Smearing bounds for a quantum plasma of four species

Point charges Z fill space on a rigid background of charge density −3/(4πr_s³), with Coulomb forces, in Hartree units. We bound the ground-state energy per particle, ε, at r_s = 0.05, 0.2, 2 and 6.

Species | Fixed share | Z | Mass | Statistics
A | 0.4 | 2 | 1 | Fermi, one flavour
B | 0.1 | 3 | 2 | Fermi, one flavour
C | 0.3 | 4 | 5 | Fermi, one flavour
D | 0.2 | 5 | 8 | Fermi, one flavour

Bounds are rounded outwards (lower ones down, upper ones up) unless marked ≈, and each species' trial energy is rounded up. Gaps come from the printed numbers.

Following Lieb and Narnhofer, smear each charge over a radius R, with a share Q(y) of it within yR. By Newton's theorem that lowers the repulsion, and with the self-energies Z²α/R added the electrostatic energy is positive. Here α = (1 + ∫₀¹Q²/y² dy)/2. The background costs ZβR²/(2r_s³) more, with β = ∫₀¹y² dQ. The best R = r_s∛(Zα/β) bounds the potential energy by −cZ^(5/3)/r_s, where c = (3/2)∛(α²β).

(a) The density ∝ (1 + 3y²)(1 − y⁴)/y² has Q = (35/48)y + (35/48)y³ − (7/48)y⁵ − (5/16)y⁷, so Q²/y² = 1225/2304 + (1225/1152)y² + (245/768)y⁴ − (385/576)y⁶ − (1001/2304)y⁸ + (35/384)y¹⁰ + (25/256)y¹². Then 2α = 1 + 1225/2304 + 1225/3456 + 49/768 − 55/576 − 1001/20736 + 35/4224 + 25/3328 = 21104/11583, and β = 35/144 + 7/16 − 5/48 − 35/144 = 1/3. So ∛(α/β) = 1.398 and c ≤ 0.9774.

(b) The density ∝ (1 + y³)(1 − y⁴) has Q = (35/27)y³ + (35/54)y⁶ − (5/9)y⁷ − (7/18)y¹⁰, so Q²/y² = (1225/729)y⁴ + (1225/729)y⁷ − (350/243)y⁸ + (1225/2916)y¹⁰ − (140/81)y¹¹ + (25/81)y¹² − (245/486)y¹⁴ + (35/81)y¹⁵ + (49/324)y¹⁸. Then 2α = 1 + 245/729 + 1225/5832 − 350/2187 + 1225/32076 − 35/243 + 25/1053 − 49/1458 + 35/1296 + 49/6156 = 124103483/95073264, and β = 7/9 + 35/72 − 35/81 − 35/108 = 329/648. So ∛(α/β) = 1.087 and c ≤ 0.9004.

(c) The density ∝ y(1 + 3y³)(1 − y⁴) has Q = (154/173)y⁴ + (264/173)y⁷ − (77/173)y⁸ − (168/173)y¹¹, so Q²/y² = (23716/29929)y⁶ + (81312/29929)y⁹ − (23716/29929)y¹⁰ + (69696/29929)y¹² − (92400/29929)y¹³ + (5929/29929)y¹⁴ − (88704/29929)y¹⁶ + (25872/29929)y¹⁷ + (28224/29929)y²⁰. Then 2α = 1 + 3388/29929 + 40656/149645 − 2156/29929 + 69696/389077 − 6600/29929 + 5929/448935 − 88704/508793 + 4312/89787 + 1344/29929 = 39793424/33071545, and β = 308/519 + 616/519 − 308/865 − 1848/2249 = 6776/11245. So ∛(α/β) = 0.9995 and c ≤ 0.9030.

The uniform ball has α = β = 3/5 and c = 9/10, the best of these. Here ⟨Z^(5/3)⟩ = 0.4 × 3.1748 + 0.1 × 6.2403 + 0.3 × 10.079 + 0.2 × 14.620 = 7.8417, which one radius for all would raise to ∛(⟨Z²⟩²⟨Z⟩) = ∛(12.3² × 3.3) = 7.9331. Ideal Fermi seas bound the kinetic energy by (0.4 × 0.42960 + 0.1 × 0.085243 + 0.3 × 0.070925 + 0.2 × 0.033829)/r_s² ≈ 0.20841/r_s². From above, fermions take the best of a Fermi sea and a polarized determinant of Gaussians on a bcc lattice. The species are either mixed but independent, or apart in neutral domains, and the table has each one's energy per particle.

r_s | 0.05 | 0.2 | 2 | 6
ε ≥, uniform balls of one radius | −59.5 | −30.49 | −3.518 | −1.185
ε ≥, (a) | −70.0 | −33.12 | −3.781 | −1.272
ε ≥, (b) | −57.9 | −30.10 | −3.479 | −1.171
ε ≥, (c) | −58.3 | −30.20 | −3.489 | −1.175
ε ≥, uniform balls with R ∝ ∛Z | −57.8 | −30.08 | −3.477 | −1.171
A mixed | 149.0 (sea) | 5.03 (sea) | −0.519 (crystal) | −0.224 (crystal)
B mixed | 1.8 (sea) | −6.42 (crystal) | −1.060 (crystal) | −0.381 (crystal)
C mixed | −56.9 (crystal) | −23.17 (crystal) | −2.936 (crystal) | −1.019 (crystal)
D mixed | −117.6 (crystal) | −36.67 (crystal) | −4.168 (crystal) | −1.420 (crystal)
ε ≤, mixed | 19.2 | −12.91 | −2.028 | −0.717
A apart | 405.4 (sea) | 18.47 (sea) | −0.678 (crystal) | −0.329 (crystal)
B apart | 96.7 (sea) | −7.47 (sea) | −2.143 (crystal) | −0.806 (crystal)
C apart | −60.6 (sea) | −30.16 (crystal) | −4.040 (crystal) | −1.413 (crystal)
D apart | −156.4 (crystal) | −52.22 (crystal) | −6.129 (crystal) | −2.102 (crystal)
ε ≤, apart | 122.4 | −12.85 | −2.923 | −1.056
best gap/(0.9⟨Z^(5/3)⟩/r_s) | 55% | 49% | 16% | 9.8%

With each species in its own neutral domain, the kinetic bound becomes 0.54090/r_s², so ε ≥ 75.2 at r_s = 0.05. That exceeds the upper bound, so there they don't separate in that way.